Conditions for an energy difference from 2-RDM bounds: 8 electrons in 8 orbitals of disilene with its Si1–Si2 bond stretched to 3.50 Å

Disilene (H₄Si₂, SMILES [SiH2]=[SiH2], with its heavy atoms numbered from the left), with its Si1–Si2 bond stretched from 2.20 to 3.50 Å. Bond lengths in Å: Si2–H5, Si2–H6 1.47. We keep 8 electrons in 8 localized RHF/def2-SVP orbitals, and freeze the other 24. Filled in the mean field: 1 = σ(Si2–H5), 2 = σ(Si2–H6), 3 = sp(Si1), 4 = sp(Si2). Empty: 5 = p(Si1), 6 = p(Si2), 7 = σ*(Si2–H5), 8 = σ*(Si2–H6).

H = Σ h_pq E_pq + ½ Σ (pq|rs)(E_pq E_rs − δ_qr E_ps), where E_pq = a_p†a_q + b_p†b_q, and a and b annihilate up and down electrons. Our bounds are for this finite model, defined by these rounded integrals, with h_pq = h_qp, (pq|rs) = (qp|rs) = (rs|pq) and all others zero. Repulsion integrals under 12 were replaced by their mean field. All energies are in millihartree.
h11 = −2550, h22 = −2550, h33 = −1808, h44 = −2355, h55 = −1486, h66 = −2172, h77 = −1949, h88 = −1949, h12 = −64, h13 = 1, h14 = −121, h15 = −16, h17 = −95, h18 = −60, h23 = 1, h24 = −121, h25 = −16, h27 = −60, h28 = −95, h34 = −46, h35 = −106, h36 = 100, h45 = 117, h46 = 56, h47 = −81, h48 = −81, h56 = 22, h57 = 16, h58 = 16, h67 = 11, h68 = 11, h78 = −42
(11|11) = 587, (11|22) = 279, (11|33) = 145, (11|44) = 282, (11|55) = 133, (11|66) = 314, (11|77) = 484, (11|88) = 299, (22|22) = 587, (22|33) = 145, (22|44) = 282, (22|55) = 133, (22|66) = 314, (22|77) = 299, (22|88) = 484, (33|33) = 435, (33|44) = 198, (33|55) = 346, (33|66) = 188, (33|77) = 157, (33|88) = 157, (44|44) = 435, (44|55) = 188, (44|66) = 346, (44|77) = 317, (44|88) = 317, (55|55) = 367, (55|66) = 166, (55|77) = 145, (55|88) = 145, (66|66) = 367, (66|77) = 322, (66|88) = 322, (77|77) = 451, (77|88) = 313, (88|88) = 451
(16|16) = 18, (17|17) = 112, (18|18) = 15, (26|26) = 18, (27|27) = 15, (28|28) = 112, (35|35) = 57, (36|36) = 15, (45|45) = 15, (46|46) = 57, (47|47) = 35, (48|48) = 35, (67|67) = 22, (68|68) = 22, (78|78) = 21
(11|14) = 21, (11|15) = 16, (11|17) = −91, (11|27) = 30, (11|28) = 41, (11|35) = 12, (11|36) = −26, (11|45) = −29, (11|47) = 54, (11|48) = −13, (11|78) = 27, (22|17) = 41, (22|18) = 30, (22|24) = 21, (22|25) = 16, (22|28) = −91, (22|35) = 12, (22|36) = −26, (22|45) = −29, (22|47) = −13, (22|48) = 54, (22|78) = 27, (33|17) = 13, (33|28) = 13, (33|36) = 45, (33|45) = 28, (33|46) = −28, (44|17) = 46, (44|28) = 46, (44|35) = 28, (44|36) = −28, (44|45) = −45, (44|78) = −26, (55|17) = 12, (55|28) = 12, (55|36) = 33, (55|45) = 29, (55|46) = −17, (66|14) = 15, (66|17) = 40, (66|24) = 15, (66|28) = 40, (66|35) = 17, (66|36) = −29, (66|45) = −33, (66|47) = 13, (66|48) = 13, (77|14) = 13, (77|15) = 12, (77|17) = −65, (77|27) = 18, (77|28) = 39, (77|35) = 16, (77|36) = −26, (77|45) = −33, (77|47) = 31, (77|78) = 14, (88|17) = 39, (88|18) = 18, (88|24) = 13, (88|25) = 12, (88|28) = −65, (88|35) = 16, (88|36) = −26, (88|45) = −33, (88|48) = 31, (88|78) = 14
(14|47) = 15, (16|46) = 16, (16|67) = 17, (18|78) = 13, (24|48) = 15, (26|46) = 16, (26|68) = 17, (27|78) = 13, (34|35) = 12, (34|46) = −12, (46|67) = 18, (46|68) = 18, (47|48) = −21

Let Δ be the energy of the lowest doublet with 7 electrons less that of the lowest singlet with 8, which is an ionization energy within these orbitals. The difference of two lower bounds only estimates Δ. A rigorous window takes each lower bound against the other state's upper bound, so its width is the sum of the two gaps. Which conditions narrow it? The variational 2-RDM (two-electron reduced density matrix) lower bound, or bootstrap, is a semidefinite program. Its unknowns are the one- and two-body moments (expectation values), and it minimizes ⟨H⟩ under conditions that the true state meets. The moments that it finds, the minimizer, need not be those of any state. They can be taken real, and averaged over spin rotations. For an open shell, averaging over rotations makes the program smaller but the bound weaker. We start with the sum rules ⟨N⟩ = 8, ⟨E_pq N⟩ = 8⟨E_pq⟩ and ⟨S²⟩ = 0 for the singlet, or ⟨N⟩ = 7, ⟨E_pq N⟩ = 7⟨E_pq⟩ and ⟨S²⟩ = ¾ for the doublet, and with ⟨O†O⟩ ≥ 0 for every O that removes two electrons (the P condition), adds two (Q) or moves one (G). At each step we try further conditions, going on to larger ones, up to a limit, if none gains much. We shortlist them by their results, and from that list keep for both states the cheapest that narrows the window at least two thirds as much as the best. Where a cost differs between the states we give the larger.

For orbital 1, say, α1 = a1†a1, β1 = b1†b1, α1′ = 1 − α1, n1 = E11, m1 = 2 − n1, S1 is its spin, and s1 and d1 project on single and double occupation. Numbers are computed in floating point unless they are called proved. Proved bounds are rounded outwards. Unproved energies and gains can be off by 1 in their last digit, as we round them so that they add up. Working uses the printed numbers, an expectation value given without working uses the unrounded moments, and a 0 may be a small number rounded.

The upper bounds come from trial states. Their main configurations are given as the number of electrons in each orbital, with their weights rounded down.
With 8 electrons, the lowest singlet eigenvector is at −11199.164, with 22220000 94.0%, 22022000 1.8%, 22200200 1.6%, 02220020 0.79%, 20220002 0.79%, 22200011 0.09%.
With 7 electrons, the lowest doublet eigenvector is at −10908.866, with 22210000 61.0%, 22120000 13.2%, 21220000 7.0%, 12220000 7.0%, 22110100 2.7%, 22111000 1.8%.
They put Δ at 290.298.

Step 1. P, Q and G leave gaps of 10.314 and 16.839. So the difference of the two lower bounds has an error of −6.525, and the window on Δ has width 27.153.

We look at the singlet. We show a few of the moments, rounded, in units of 10⁻⁴. We mostly pick ones that differ a lot from the trial state's, or that a test below depends on.
moment | meaning | trial state | minimizer
m4 | holes in sp(Si2) | 434 | 906
n6 | electrons in p(Si2) | 387 | 858
m3n5 | holes in sp(Si1) times electrons in p(Si1) | 808 | 1170
m3n6 | holes in sp(Si1) times electrons in p(Si2) | 40 | 623
m4n5 | holes in sp(Si2) times electrons in p(Si1) | 50 | 693
E71² | a pair from σ(Si2–H5) to σ*(Si2–H5) | −1821 | −2199
E82² | a pair from σ(Si2–H6) to σ*(Si2–H6) | −1821 | −2199
Against the trial state, the minimizer changes the terms of H that move no electrons by +27.55. Among the others, it saves most on moving a pair from σ(Si2–H5) to σ*(Si2–H5) (−4.23), then a pair from σ(Si2–H6) to σ*(Si2–H6) (−4.23), then an electron from sp(Si1) to p(Si2) (−3.22).
With K = n5 + n6 + n7 + n8 electrons excited, ⟨K(K − 1)⟩/⟨K⟩ would be 1 for double excitations alone. It is 1.08 in the trial state and 2.44 in the minimizer, whose excitations come in larger bunches.

To find the numbered tests, we scan thousands of simple inequalities at the minimizer, and pick a few that it breaks, favouring short ones with a large estimated gain. For contrast, we sometimes add one that it meets.

(1) X = α5 + α6 − α3′ takes integer values, so X(X − 1) ≥ 0.
⟨½X(X − 1)⟩ = ⟨α3′ − α3′α5 − α3′α6 + α5α6⟩ = 348 − 283 − 176 + 98 = −13, which is impossible. The trial state gives 0.3.

We look at the doublet.
moment | meaning | trial state | minimizer
m3 | holes in sp(Si1) | 2168 | 2874
m3n5 | holes in sp(Si1) times electrons in p(Si1) | 606 | 1052
S3·S4 | spin correlation of sp(Si1) and sp(Si2) | −17 | −217
E63 | an electron from sp(Si1) to p(Si2) | −2132 | −2158
E63m3 | an electron from sp(Si1) to p(Si2), times holes in sp(Si1) | 179 | 461
Against the trial state, the minimizer changes the terms of H that move no electrons by +18.39. Among the others, it saves most on moving an electron from sp(Si1) to p(Si2) (−5.31), then a pair from sp(Si2) to p(Si2) (−3.56), then a pair from σ(Si2–H5) to σ*(Si2–H5) (−3.26).

Erdahl's T1 condition is ⟨O†O + OO†⟩ ≥ 0 for any sum O of products of three annihilators. The three-body terms cancel.
(2) This tests the amplitude for moving an electron from sp(Si1) to p(Si2) with the T1 operators u = a3b3a5, v = a3a5b6 and w = a3b3a4, writing (u,v) for ⟨u†v + vu†⟩.
(u,u) = ⟨α3β3α5 + α3′β3′α5′⟩ = ⟨α5 + α3′β3′ − α3′α5 − β3′α5⟩ = 353 + 175 − 310 − 216 = 2
(v,v) = ⟨α3α5β6 + α3′α5′β6′⟩ = ⟨α3′ − α3′α5 − α3′β6 + α5β6⟩ = 1437 − 310 − 161 + 113 = 1079
(w,w) = ⟨α3β3α4 + α3′β3′α4′⟩ = ⟨α4 + α3′β3′ − α3′α4 − β3′α4⟩ = 6475 + 175 − 1187 − 1042 = 4421
(u,v) = ⟨b6†b3α3′ − b6†b3α5⟩ = 230 − (−22) = 252
(u,w) = ⟨a5†a4 − a5†a4α3′ − a5†a4β3′⟩ = −119 − 241 − 129 = −489
(v,w) = ⟨−a5†b6†b3a4⟩ = −141
For O = 9u − 2v + w, (O,O) = 81(2) + 4(1079) + 4421 − 36(252) + 18(−489) − 4(−141) = −8411, which is impossible. The trial state gives 2408. Mixing in 8411/10819 ≈ 78% of the trial state would repair it, so alone it can close at most that much of the gap.

T2 is like T1, but for products of a creator followed by two annihilators. Braces limit O to some orbitals. Three sets in braces give the orbitals for each of O's three factors. Doublet or quartet limits O to that spin.
A condition's cost is its number of Lagrange multipliers: one for an equation or inequality, and r(r + 1)/2 for each spin block with r rows, which makes 6304 for P, Q and G. Its gain is the rise in the bound when we add it and solve again.
To search for good orbitals for a type of condition, we estimate the gains of many choices for one state, solve with up to three of the most promising, and list the best for that state. Other candidates may just take the orbitals of a numbered test. In all we solve with 14 conditions, and list 9.
condition | cost | singlet's gain | doublet's gain | error | width
(1) alone | 1 | 0.030 | 0.000 | −6.555 | 27.123
(2) alone | 1 | 0.000 | 1.729 | −4.796 | 25.424
(2) with any coefficients | 6 | 0.031 | 1.740 | −4.816 | 25.382
(1) for every choice of orbitals | 56 | 0.070 | 0.000 | −6.595 | 27.083
T1 on {5,6}{3,4,5}{3,4,6} | 181 | 1.522 | 2.937 | −5.110 | 22.694
T2 on {3,4,5,6}†{3}{3,4,5} | 246 | 0.428 | 0.409 | −6.544 | 26.316
quartet T2 on {3,4,5,6}†{2,4,5,6}{3,4,5,6} | 820 | 1.551 | 1.324 | −6.752 | 24.278
T1 on {1,3,4,5,6} | 875 | 2.083 | 4.056 | −4.552 | 21.014
T1 on {1,4,5}{3,5,6}{3,5,6,7} | 981 | 1.476 | 3.865 | −4.136 | 21.812
We keep T1 on {5,6}{3,4,5}{3,4,6}, and the gaps become 8.792 and 13.902.

Step 2. The doublet has the larger gap.
moment | meaning | trial state | minimizer
n6 | electrons in p(Si2) | 544 | 820
m2n8 | holes in σ(Si2–H6) times electrons in σ*(Si2–H6) | 389 | 566
m3n7 | holes in sp(Si1) times electrons in σ*(Si2–H5) | 49 | 407
E21² | a pair from σ(Si2–H5) to σ(Si2–H6) | 34 | 124
E71² | a pair from σ(Si2–H5) to σ*(Si2–H5) | −1650 | −1925

The negative eigenvalues of the whole T1 matrix, over spin orbitals, add up to −4268 in those units, with most weight on products of the orbitals 167 (6%), 268 (6%), 127 (4%) and 128 (4%). Those of T2 add up to −24090, led by 6†36 (1%), 3†16 (1%), 3†26 (1%) and 4†17 (1%).

(3) This tests the amplitude for moving a pair from σ(Si2–H5) to σ(Si2–H6) with the T1 operators u = a2b2a8, v = a1b1a8 and w = a2a8b8.
(u,u) = ⟨α2β2α8 + α2′β2′α8′⟩ = ⟨α8 + α2′β2′ − α2′α8 − β2′α8⟩ = 161 + 136 − 158 − 125 = 14
(v,v) = ⟨α1β1α8 + α1′β1′α8′⟩ = ⟨α8 + α1′β1′ − α1′α8 − β1′α8⟩ = 161 + 136 − 58 − 69 = 170
(w,w) = ⟨α2α8β8 + α2′α8′β8′⟩ = ⟨α2′ − α2′α8 − α2′β8 + α8β8⟩ = 603 − 158 − 125 + 125 = 445
(u,v) = ⟨a2†b2†b1a1⟩ = 62
(u,w) = ⟨b8†b2α2′ − b8†b2α8⟩ = −116 − (−54) = −62
(v,w) = ⟨−a2†b8†b1a1⟩ = −18
For O = 6u − 2v + w, (O,O) = 36(14) + 4(170) + 445 − 24(62) + 12(−62) − 4(−18) = −531, which is impossible. The trial state gives 770.

(4) An orbital that is empty or doubly occupied acts as a spin ½ (Anderson's pseudospin), which adding a pair flips. W = ¼[(n7 − 1)(n8 − 1) + (E78² + E87²)] is a product of the pseudospins of σ*(Si2–H5) and σ*(Si2–H6). It is ¼ or −¾ if neither is singly occupied, and otherwise 0. So W ≤ ¼(1 − s8).
⟨¼(1 − s8) − W⟩ = ⟨¼ n7 + ½ d8 − ¼ n7n8 − ½ E87²⟩ = ¼(322) + ½(125) − ¼(252) − ½(112) = 24, so it holds. The trial state gives 80.

We can ask that a few orbitals have a positive reduced density matrix, with only the electron numbers and spins that the other orbitals can complete. Its higher moments are new unknowns, shared with any other condition on those orbitals.
We solve with 16 conditions, and list 10.
condition | cost | singlet's gain | doublet's gain | error | width
density matrix of {1,2,8} | 105 | 0.306 | 0.637 | −4.779 | 21.751
(3) for every choice of orbitals | 336 | 0.059 | 0.089 | −5.080 | 22.546
density matrices of {1,2,7}, {1,4,7}, {1,7,8} and {2,7,8} | 420 | 3.448 | 2.121 | −6.437 | 17.125
quartet T1 on {1,2,3,4,6,7,8} | 630 | 1.071 | 0.249 | −5.932 | 21.374
T2 on {1,2,4,6,7,8}†{7}{1,2,8} | 837 | 0.436 | 0.588 | −4.958 | 21.670
T1 on {1,2,4,7,8} | 875 | 2.593 | 1.529 | −6.174 | 18.572
T1 on {7,8}{1,2,6}{1,2,4,7,8} | 940 | 1.587 | 1.382 | −5.315 | 19.725
density matrix of {1,4,7,8} | 945 | 4.150 | 3.020 | −6.240 | 15.524
quartet T2 on {1,2,3,4,7,8}†{1,4,7,8}{2,4,7,8} | 1830 | 4.012 | 2.400 | −6.722 | 16.282
T1 on {1,2,4,7}{1,2,6,7}{1,2,4,6,8} | 2226 | 4.000 | 2.745 | −6.365 | 15.949
We keep the density matrices of {1,2,7}, {1,4,7}, {1,7,8} and {2,7,8}, and the gaps become 5.344 and 11.781. The window is narrower, but the two errors cancel less well than before.

Step 3. The doublet has the larger gap.
moment | meaning | trial state | minimizer
n6 | electrons in p(Si2) | 544 | 816
m2n6 | holes in σ(Si2–H6) times electrons in p(Si2) | 111 | 503
m3n8 | holes in sp(Si1) times electrons in σ*(Si2–H6) | 49 | 407
E63 | an electron from sp(Si1) to p(Si2) | −2132 | −2265
E64² | a pair from sp(Si2) to p(Si2) | −642 | −1142

We solve with 6 conditions, and list 4.
condition | cost | singlet's gain | doublet's gain | error | width
T1 on {2,3,4,5,6} | 875 | 0.515 | 1.109 | −5.843 | 15.501
quartet T1 | 1596 | 0.587 | 0.407 | −6.617 | 16.131
density matrices of {1,2,4,8} and {3,4,5,6} | 1890 | 3.360 | 5.185 | −4.612 | 8.580
quartet T2 on {1,2,3,4,5,6,8}†{2,4,6,8}{3,4,6,8} | 2485 | 1.002 | 0.622 | −6.817 | 15.501
We keep the density matrices of {1,2,4,8} and {3,4,5,6}, and the gaps become 1.984 and 6.596.

Step 4. The doublet has the larger gap.
moment | meaning | trial state | minimizer
m1m3 | holes in σ(Si2–H5) times holes in sp(Si1) | 121 | 461
m1n7 | holes in σ(Si2–H5) times electrons in σ*(Si2–H5) | 389 | 502
m2n8 | holes in σ(Si2–H6) times electrons in σ*(Si2–H6) | 389 | 481
m3n7 | holes in sp(Si1) times electrons in σ*(Si2–H5) | 49 | 371
E71² | a pair from σ(Si2–H5) to σ*(Si2–H5) | −1650 | −1798

(5) This tests the amplitude for moving an electron from σ*(Si2–H5) to σ*(Si2–H6) with the T1 operators u = a1a2a7 and v = a1a2a8.
(u,u) = ⟨α1α2α7 + α1′α2′α7′⟩ = ⟨α7 + α1′α2′ − α1′α7 − α2′α7⟩ = 152 + 23 − 142 − 29 = 4
(v,v) = ⟨α1α2α8 + α1′α2′α8′⟩ = ⟨α8 + α1′α2′ − α1′α8 − α2′α8⟩ = 146 + 23 − 18 − 137 = 14
(u,v) = ⟨a8†a7 − a8†a7α1′ − a8†a7α2′⟩ = −9 − 2 − 8 = −19
For O = u + v, (O,O) = 4 + 14 + 2(−19) = −20, which is impossible. The trial state gives 12.8. So alone it can close at most 20/32.8 ≈ 61% of the gap.

We solve with 12 conditions, and list 8.
condition | cost | singlet's gain | doublet's gain | error | width
(5) alone | 1 | 0.006 | 0.040 | −4.578 | 8.534
T1 on {1}{2}{7,8} | 13 | 0.006 | 0.045 | −4.573 | 8.529
density matrices of {1,3,7}, {1,6,7}, {2,3,8} and {4,6,7} | 420 | 0.089 | 0.388 | −4.313 | 8.103
quartet T1 | 1596 | 0.235 | 0.221 | −4.626 | 8.124
quartet T2 on {1,3,6,7}†{1,3,4,6,7}{3,4,6,7,8} | 1830 | 0.026 | 0.114 | −4.524 | 8.440
T1 on {1,6,7,8}{2,4,6,7}{1,2,4,6,8} | 2421 | 0.437 | 0.868 | −4.181 | 7.275
T1 on {1,2,4,6,7,8} | 2695 | 0.477 | 0.964 | −4.125 | 7.139
quartet T2 on {1,3,4,6,7}†{1,3,4,6,7,8}{2,3,4,6,7,8} | 5565 | 0.241 | 0.590 | −4.263 | 7.749
We keep T1 on {1,6,7,8}{2,4,6,7}{1,2,4,6,8}, and the gaps become 1.547 and 5.728.

In one more step we find no promising test that differs much from the earlier ones. We solve with 6 conditions, but the one that we would keep narrows the window by only 6%. We stop without it.

T2′ extends T2 by letting each of its two squares add its own single annihilators, on any of the same orbitals, to O.
For comparison, P, Q and G would leave 2.308 and 6.454 with all of T1 at a cost of 15792, or 0.104 and 0.837 with all of T2′ at a cost of 164856.

For the member of the multiplet with Sz = S, which S₊ annihilates, instead of the average over rotations, P, Q and G alone would cost 18200 and leave an energy gap of 11.403 for the doublet.

For the conditions that we kept, the Lagrange multipliers write H as a constant plus terms with nonnegative expectation values (a sum-of-squares certificate, too long to print). Rounding them and the trial states, checking in exact arithmetic and rounding the result outwards proves −11200.712 ≤ E(singlet) ≤ −11199.163 and −10914.594 ≤ E(doublet) ≤ −10908.865.
So 284.569 ≤ Δ ≤ 291.847.